Bounds on the charge gap of a C₁₀H₆ hydrocarbon with two squares and one hexagon in the Pariser–Parr–Pople model

The molecule is C₁₀H₆, with the SMILES C1=CC2=CC=C2C2=CC=C12. Its 10 carbons, numbered in that order, have one π orbital each, and the 12 bonds are 1–2–…–10, 1–10, 3–6 and 7–10. The Hamiltonian is H = −t Σ hᵢⱼ + U Σ nᵢ↑nᵢ↓ + Σ Vᵢⱼ(nᵢ − 1)(nⱼ − 1), where hᵢⱼ = Σσ (c†ᵢσ cⱼσ + h.c.) hops along a bond. Here t = 2.4 eV and U = 11.26 eV. The geometry is idealized as flat, with bonds of 1.4 Å and regular rings. The last sum has each pair of atoms once. At r Å apart, Vᵢⱼ is Ohno's form U/√(1 + (Ur/14.4)²) rounded to 0.01 eV, which at the shortest distances gives 7.59 eV at 1.40 Å, 6.11 eV at 1.98 Å and 5.25 eV at 2.425 Å.

E(N) is the lowest energy of this finite lattice model with N π electrons and any spin. We bound Δ = E(11) + E(9) − 2E(10), the model's ionization energy less its electron affinity.

Bounds are rounded outwards (lower ones down, upper ones up). Differences and percentages come from the printed numbers.

The Hückel levels are ±6.0171, ±4.6010, ±3.1389, ±1.0876 and ±0.8425 eV, so 10 free electrons close a shell below a gap of 1.6850 eV. Atom by atom, the frontier orbitals are (0.31, −0.31, −0.42, 0.13, 0.46, 0.03, −0.03, −0.46, −0.13, 0.42) at −0.8425 eV and (0.31, 0.31, −0.42, −0.13, 0.46, −0.03, −0.03, 0.46, −0.13, −0.42) at 0.8425 eV. The interaction alone is least for occupations such as 1111111110, 1111111111 and 2111111111, with 9, 10 and 11 electrons. The graph is bipartite, so particle–hole symmetry gives E(11) = E(9) + 11.26 eV.

energy | N = 9 | N = 10 | N = 11 | second difference
free electrons | −30.5317 | −31.3742 | −30.5317 | 1.6850
least interaction energy | 0 | 0 | 11.26 | 11.26
best determinant found (upper bounds) | −22.880 | −20.993 | −11.620 | 7.486
Lanczos vector (upper bounds) | −24.348 | −22.558 | −13.088 | 7.680

The Lanczos vectors have spins 1/2, 0 and 1/2. To prove Δ > 0, lower bounds on E(9) and E(11) must add up to more than 2×(−22.558) = −45.116 eV. For each N we minimize ⟨H⟩ over moments for which ⟨A†B⟩ is a positive semidefinite matrix and ⟨A†(Σnᵢ − N)⟩ = 0, averaging over the symmetry (1↔2, 3↔10, 4↔9, 5↔8, 6↔7), and verify the dual solution in interval arithmetic. For N = 9 and 11 every multiplet has a member with total Sᶻ = ½, so that is fixed too. Rung 0 draws A and B from 1, cᵢσ, nᵢ, nᵢ↑nᵢ↓, cᵢ↑cᵢ↓ and the spins Sᵢ, and each later rung adds a family, all together with adjoints, spin-rotated images and i ↔ j.

rung | added | most moments | seconds | E(9) ≥ | E(10) ≥ | E(11) ≥ | Δ ≥ | Δ ≤
0 | – | 325 | 0.6 | −32.337 | −31.375 | −21.077 | −8.298 | 25.314
1 | nᵢ↓cᵢ↑ on the 10 atoms | 465 | 0.7 | −29.667 | −27.455 | −18.407 | −2.958 | 17.474
2 | c†ᵢσ cⱼσ′ and cᵢσ cⱼσ′ on the 12 bonds | 1461 | 9.9 | −27.207 | −25.085 | −15.947 | 1.962 | 12.734
3 | Sᶻᵢcⱼ↑ + S⁻ᵢcⱼ↓ on the 12 bonds | 2047 | 18 | −26.532 | −24.433 | −15.272 | 3.312 | 11.430
4 | nᵢcⱼ↑ on the 12 bonds | 3045 | 43 | −25.804 | −23.682 | −14.544 | 4.768 | 9.928
5 | c†ⱼ↓cᵢ↑cᵢ↓ on the 12 bonds | 4405 | 101 | −25.677 | −23.542 | −14.417 | 5.022 | 9.648

Rung 2 is the first to prove Δ > 0. By the last, 10 electrons are favoured over both 9 and 11 for every chemical potential between −22.558 + 25.677 = 3.119 and −14.417 + 22.558 = 8.141 eV. From rung 2 on, the interaction provably widens the free gap of 1.6850 eV. The last brackets on the three energies are 1.329, 0.984 and 1.329 eV wide, which makes that on Δ 4.626 eV wide, or 60% of the trial states' |Δ|.

Rung 3 gives these bounds when it is told less about the sector.

rung 3 with | E(9) ≥ | E(10) ≥ | E(11) ≥ | Δ ≥ | Δ ≤
no condition on Sᶻ | −26.677 | −24.433 | −15.417 | 3.022 | 11.430
only ⟨Σnᵢ⟩ = N | −26.677 | −24.433 | −15.417 | 3.022 | 11.430

These are some of the last rung's uncertified moments, with the symmetry-averaged trial states' in brackets.

moment | N = 9 | N = 10 | N = 11
⟨n₁⟩ | 0.894 (0.884) | 1.000 (1.000) | 1.106 (1.116)
⟨n₃⟩ | 0.940 (0.865) | 1.000 (1.000) | 1.060 (1.135)
⟨n₄⟩ | 0.856 (0.932) | 1.000 (1.000) | 1.144 (1.068)
⟨n₅⟩ | 0.855 (0.804) | 1.000 (1.000) | 1.145 (1.196)
⟨n₆⟩ | 0.956 (1.016) | 1.000 (1.000) | 1.044 (0.985)
Σ⟨nᵢ↑nᵢ↓⟩ | 1.323 (1.512) | 1.738 (1.823) | 2.323 (2.513)

For the plain Hubbard model on the same graph, in units of t, rung 3 gives:

model | E(9) | E(10) | E(11) | Δ ≥ | trial Δ | Δ ≤
Hubbard, U = 1t | [−11.040, −10.891] | [−10.873, −10.772] | [−10.040, −9.891] | 0.464 | 0.762 | 0.964
Hubbard, U = 2t | [−9.762, −9.393] | [−9.131, −8.876] | [−7.762, −7.393] | 0.228 | 0.966 | 1.476
Hubbard, U = 4t | [−8.007, −7.266] | [−6.663, −6.227] | [−4.007, −3.266] | 0.440 | 1.922 | 2.794